⁷⁴Kr in the p3/2–f5/2–p1/2 shell model with a surface delta force, spin 2

⁷⁴Kr is modelled as eight protons and ten neutrons outside an inert ⁵⁶Ni core, in the finite basis of the orbits 1p3/2, 0f5/2 and 1p1/2 at ε = 0, 0.8 and 1.1 MeV. They interact only through the surface delta force −4πA δ(Ω₁₂), with all radial integrals set to 1 and A = 0.4 MeV for pairs of isospin 0 and 0.25 MeV for isospin 1. Bound E, the lowest of the 777 levels with spin I = 2.

Bounds are rounded outwards (lower ones down, upper ones up). Gaps come from the printed numbers, and each set of other percentages is rounded to sum to 100%, counting any unlisted rest.

Diagonal elements of the interaction V, in MeV:
p3/2–p3/2, J = 0…3: −0.50, −0.48, −0.10, −0.48
p3/2–f5/2, J = 1…4: −1.44, −0.57, −0.30, −0.57 (T = 0) and 0, −0.09, 0, −0.29 (T = 1)
p3/2–p1/2, J = 1, 2: −0.80, −0.48 (T = 0) and 0, −0.20 (T = 1)
f5/2–f5/2, J = 0…5: −0.75, −0.65, −0.17, −0.37, −0.07, −0.57
f5/2–p1/2, J = 2, 3: −0.32, −0.80 (T = 0) and −0.30, 0 (T = 1)
p1/2–p1/2, J = 0, 1: −0.25, −0.40
Between J = 0 pairs in p3/2, f5/2, p1/2, V ≈ [−0.50, −0.61, −0.35; −0.61, −0.75, −0.43; −0.35, −0.43, −0.25].

Average over all determinants of protons (p3/2)⁴ (f5/2)⁴, neutrons (p3/2)⁴ (f5/2)⁶. Pair counts times means of the unrounded V, isospin 0 then 1, are 10·(−0.480) + 18·(−0.167) for p3/2–p3/2, 20·(−0.600) + 60·(−0.125) for p3/2–f5/2 and 14·(−0.514) + 31·(−0.150) for f5/2–f5/2. With Σε = 8, this centroid, taken without regard to spin, is −31.15.

H is the sum over 153 pairs of V + (ε₁ + ε₂)/17, whose lowest eigenvalues, with their (J, T), are at least −2.332 (1, 0), −1.434 (0, 1), −1.323 (1, 0), −1.304 (2, 0), −1.276 (3, 0), −0.781 (2, 1), −0.563 (3, 0) and −0.525 (4, 0). So E ≥ 153·(−2.332) ≥ −356.80. By Yang's bound one pair state holds at most 18·8/(2·24) = 3 pairs, so filling the multiplets gives E ≥ 9·(−2.332) + 9·(−1.434) + 9·(−1.323) + 15·(−1.304) + 21·(−1.276) + 45·(−0.781) + 21·(−0.563) + 24·(−0.525) ≥ −151.73.

Minimizing ⟨H⟩ over two-body density matrices that obey necessary conditions gives a lower bound. Coupled to good angular momentum, the matrix has 63 entries, with ⟨I²⟩ = 6 (which fixes the spin only on average) and ⟨T²⟩ ≥ 2. D, Q and G require ⟨O†O⟩ ≥ 0 for O = aa, a†a† and a†a, and T1 and T2 require ⟨O†O + OO†⟩ ≥ 0 for a†a†a† and a†a†a, in blocks labelled by the rank and isospin of O. Where a row's optimum clearly violates a block not yet imposed, one is named. The last row gives up isospin averaging, to fix exactly Z = 8 valence protons.
conditions | blocks, largest size | E ≥ | gap | violated eigenvalue | time
D | 10, 5 | −167.72 | 3247% | G(1, 0): −7.6 | 40 ms
DQ | 20, 5 | −43.69 | 207% | G(2, 0): −0.68 | 50 ms
DG | 22, 8 | −39.96 | 116% | Q(2, 0): −0.21 | 80 ms
DQG | 32, 8 | −38.56 | 82% | T2(5/2, 1/2): −0.14 | 0.1 s
+T1 | 45, 22 | −38.56 | 82% | T2(5/2, 1/2): −0.14 | 0.3 s
+T2 | 60, 66 | −36.72 | 37% | – | 1 s
+sharp Z | 64, 130 | −35.86 | 15% | – | 14 s
From above, diagonalization (3,456 states, 0.8 s) gives −35.23. So −35.86 ≤ E ≤ −35.23 MeV, with the lower bound from the +sharp Z row, whose own certificate isn't printed. Gaps to that upper bound are shares of 4.08 MeV, the trial state's gain below the centroid.

In the trial state, the DQG certificate's squares make up its gap of 3.33 MeV (G 79%, Q 21%). Of its 12 G blocks, these matter most. Listed, from unrounded values, are the lowest eigenvalue at the DQ optimum, the MeV lost if the block is dropped, its squares' value in the trial state, and the main transitions in its leading square.
block | eigenvalue | loss | value | transitions
(1, 0) | −0.47 | 1.1 | 0.13 | 43% f5/2→p3/2, 21% p3/2→p3/2, 19% p3/2→f5/2
(2, 1) | −0.10 | 0.47 | 1.14 | 23% f5/2→f5/2, 18% p1/2→p3/2, 16% p3/2→p3/2
(2, 0) | −0.68 | 0.25 | 0.43 | 59% p1/2→p3/2, 17% f5/2→p3/2, 11% p3/2→f5/2
(3, 0) | −0.28 | 0.15 | 0.44 | 47% p1/2→f5/2, 21% f5/2→p3/2, 11% f5/2→f5/2
(1, 1) | −0.23 | 0.15 | 0.49 | 34% f5/2→p3/2, 22% f5/2→f5/2, 21% p3/2→f5/2

The orbits' occupations (uncertified), and the number of pairs in the fullest J = 0 isotriplet:
optimum | p3/2 | f5/2 | p1/2 | pairs
DQ | 5.97 | 9.40 | 2.63 | 5.25
DQG | 6.60 | 9.00 | 2.39 | 2.51
+T1 | 6.60 | 9.00 | 2.39 | 2.51
+T2 | 6.93 | 8.87 | 2.20 | 2.62
diagonalization | 7.08 | 8.48 | 2.43 | 2.74

The lowest level of each of these spins, with the same H, has these two lower bounds and upper bound:
I | DQG | +T2, proton number fixed exactly | E ≤
0 | −38.79 | −36.06 | −35.68
2 | −38.56 | −35.86 | −35.23
4 | −37.92 | −35.27 | −34.62
6 | −36.69 | −34.17 | −33.54
8 | −34.80 | −32.44 | −31.82
10 | −32.00 | −29.79 | −29.78
These figures can't order I = 2 against I = 0. Above the I = 0 level, I = 4 lies at 0.41 to 1.44, I = 6 lies at 1.51 to 2.52 and I = 8 lies at 3.24 to 4.24 MeV, and I = 10 lies above it too.